Weighted cluster bounds for the ionic Hubbard model on the decorated honeycomb lattice at n = 1

Spin-½ electrons move on an infinite two-dimensional lattice with sites A, B, C, D and E in each cell. Each cell's bonds, with the far end's cell offset in brackets, are A–C, B–C, B–D, B–E, D–A(1,0), E–A(0,1). Coordination numbers are 3 for A and B, and 2 for C, D and E.

  H = −Σ_bonds t T_ij + Σ_sites [(U/2) q_i² + ε q_i],

with T_ij = Σ_σ (c†_iσ c_jσ + h.c.) and q_i = n_i − 1. Here t = 1 and U = 6; ε = −1 on A and B; ε = 1 on C, D and E. There is n = 1 electron per site, and e is the ground-state energy per site. How well do clusters of 2 to 8 sites, and stars, bound e from below?

Bounds are rounded outwards (lower ones down, upper ones up), and levels are rounded down unless marked “about”. Unless stated otherwise, gaps and percentages come from the printed numbers.

Single bonds. Sharing each site's terms equally among its bonds writes H − μ Σ q_i, with μ = 3, as a sum of two-site operators h.
  6 per cell (1 = A, 2 = C): h = −T_12 + q_1² + 1.5 q_2² − (4/3) q_1 − q_2. Its covalent and two ionic singlets form [[0, −√2, −√2], [−√2, 13/6, 0], [−√2, 0, 17/6]]. With N = 0 to 4 electrons the lowest levels are 29/6, 29/12 − (1/12)√145 ≥ 1.4132, −1.1158, −1 and 1/6.
A cell has ⟨Σ q_i⟩ = 0, so e ≥ 6 × (−1.1158)/5 ≥ −1.3390.

Stars. Give each site its own terms and half of each of its bonds. Its neighbours then enter through a single orbital 2, with hopping ½√(Σt²).
  A and B: Σt² = 3 × 1², so h = −√0.75 T_12 + 3 q_1² − q_1, with lowest levels 4, 2 − 0.5√19 ≥ −0.1795, −0.8385, 1 − 0.5√7 ≥ −0.3229 and 2 for N = 0 to 4.
  C, D and E: Σt² = 2 × 1², so h = −√0.5 T_12 + 3 q_1² + q_1, with lowest levels 2, 1 − 0.5√6 ≥ −0.2248, −0.6017, 2 − 1.5√2 ≥ −0.1214 and 4 for N = 0 to 4.
So e ≥ [2 × (−0.8385) + 3 × (−0.6017)]/5 ≥ −0.6965.

Upper bounds come from trial states. Uncorrelated sites, filled at random so as to minimize just the on-site terms, have energy 0. A Hartree–Fock state (local spins up to 0.44, a net spin of 0.10 per site) gives e ≤ −0.4140. Separate strips holding 17/18 of the bonds, in matrix-product states of bond dimension 120, give e ≤ −0.4641. A gap is the distance from a lower bound to −0.4641, relative to the energy 0.4641 gained over the uncorrelated sites.

Anderson's clusters. Averaging a ground state over the lattice's symmetries keeps its energy and gives equivalent terms equal means. The equivalent sites are A ~ B and C ~ D ~ E. So if a cluster operator h has the same total coefficient, for each type of term, as one cell of H − μ Σ q_i, then 5e = ⟨h⟩, which is at least the lowest level λ of h over all sectors of particle number and Sᶻ. Each bound has its own best μ, and a cluster's means refer to a mixture of the lowest states of h with the right density. The table gives the lower bound on e when each total is shared equally, and when the shares are optimized. Sites are named by position, so B10 is site B of cell (1,0).
row | sites | shape | bonds | largest sector | equal weights | optimized | gap | seconds
(a) | B00 C00 D00 | path | 2 | 9 | −0.8450 | −0.8450 | 82% | <0.1
(b) | A00 B00 C00 | path | 2 | 9 | −0.7788 | −0.7788 | 68% | <0.1
(c) | B00 C00 D00 E00 | star | 3 | 36 | −0.6303 | −0.6303 | 36% | <0.1
(d) | A00 B00 C00 D00 E00 | tree | 4 | 100 | −0.7427 | −0.5915 | 27% | 0.2
(e) | A00 B00 C00 D00 E00 A01 | tree | 5 | 400 | −0.7377 | −0.5701 | 23% | 0.5
(f) | B01 C01 D01 E01 E10 A11 C11 | tree | 6 | 1225 | −0.5967 | −0.5525 | 19% | 0.9
(g) | A00 B00 C00 D00 E00 A01 A10 | tree | 6 | 1225 | −0.6866 | −0.5506 | 19% | 1
(h) | B00 C00 D00 E00 A01 C01 A10 C10 | tree | 7 | 4900 | −0.6750 | −0.5638 | 21% | 10
(i) | A01 B01 C01 D01 E01 E10 A11 C11 | tree | 7 | 4900 | −0.6618 | −0.5444 | 17% | 10
With equal weights (d), (e), (g), (h) and (i) each lose to some smaller cluster. Optimized, (d) with 5 sites beats every equal-weight row.

Number the sites as listed, from 1. Row (d) has bonds 13 23 24 25. Its optimized weights, at μ = −0.05, round to
  h = −0.72 T_13 − 2.26 T_23 − 3.02(T_24 + T_25)/2 − 0.24 q_1² + 6.24 q_2² + 6.22 q_3² + 2.78(q_4² + q_5²)/2 − 0.02 q_1 − 1.88 q_2 + 1.76 q_3 + 1.39(q_4 + q_5)/2.
With 0, 1, 2, … electrons the lowest levels are about 13.75, 4.12, −1.28, −2.48, −2.960, −2.957, −2.951, −1.25, 1.15, 7.01, 16.25. The proved minimum gives e ≥ −2.9604/5 ≥ −0.5921. A separate certificate, not shown, has less rounded coefficients, and its own minimum over all particle numbers gives −0.5915.

Row (e) has bonds 13 23 24 25 56. Its optimized weights, at μ = 0.08, round to
  h = −0.93(T_13 + T_56)/2 − 3.7(T_23 + T_25)/2 − 1.37 T_24 − 0.23(q_1² + q_6²)/2 + 6.23 q_2² + 7.86(q_3² + q_5²)/2 + 1.14 q_4² − 0.01(q_1 + q_6)/2 − 2.15 q_2 + 2.38(q_3 + q_5)/2 + 0.38 q_4.
The levels are about 14.40, 4.81, 0.18, −2.00, −2.803, −2.848, −2.851, −2.848, −2.77, −1.31, 2.27, 8.18, 15.60. The proved minimum gives e ≥ −2.8507/5 ≥ −0.5702. A separate certificate with less rounded coefficients gives −0.5701.

Row (g) has bonds 13 23 24 25 47 56. In its certificate, at μ = 0.08, h is the sum over rows of the coefficient times the average of the operators.
operators | equal share | mean at equal shares (uncertified) | optimized coefficient, rounded
T_ij, total −6:
  T_13, T_47, T_56 | 1/2 | 1.23 | −1.19
  T_23, T_24, T_25 | 1/2 | 0.77 | −4.81
q_i² on A and B, total 6:
  q_1², q_6², q_7² | 3/4 | 0.17 | 0.1
  q_2² | 1/4 | 0.27 | 5.9
q_i on A and B, total −2.16:
  q_1, q_6, q_7 | 3/4 | 0.09 | −0.06
  q_2 | 1/4 | 0.12 | −2.1
The terms that leave no choice add 9(q_3² + q_4² + q_5²)/3 + 2.76(q_3 + q_4 + q_5)/3.
The levels are about 14.40, 5.30, 1.11, −0.69, −2.32, −2.50, −2.707, −2.753, −2.753, −2.54, −2.36, 0.27, 3.76, 8.95, 15.60. The proved minimum gives e ≥ −2.7531/5 ≥ −0.5507. A separate certificate with less rounded coefficients gives −0.5506. Equal weights let ⟨T_13⟩ exceed ⟨T_23⟩ by 0.46, and the optimum brings both to about 0.83.

Reweighting (g) gains 0.1360, or 61% of its gap at equal weights. By the unrounded bounds of separate runs, reweighting only T_ij gives 29% of that gain, only q_i² gives 7% and only q_i gives under 1%. Reweighting all but T_ij gives 9%, all but q_i² gives 29% and all but q_i gives 82%.

The gap 0.0865 of (g) splits among the terms of H by the difference of their uncertified means:
term | coefficient per site | mean in the bound | in the best trial state | part of the gap
T_ij | −1.2 | 0.833 | 0.680 | 0.184
q_i² on A and B | 1.2 | 0.216 | 0.169 | −0.056
q_i² on C, D and E | 1.8 | 0.153 | 0.120 | −0.059
q_i on A and B | −0.4 | 0.106 | 0.083 | 0.009
q_i on C, D and E | 0.6 | −0.071 | −0.056 | 0.009

Result: −0.5444 ≤ e ≤ −0.4641, a gap of 17%. The lower bound comes from row (i), by a separate certificate that is not shown. The best mean-field energy found, −0.4140, is too high by 0.0501 to 0.1304.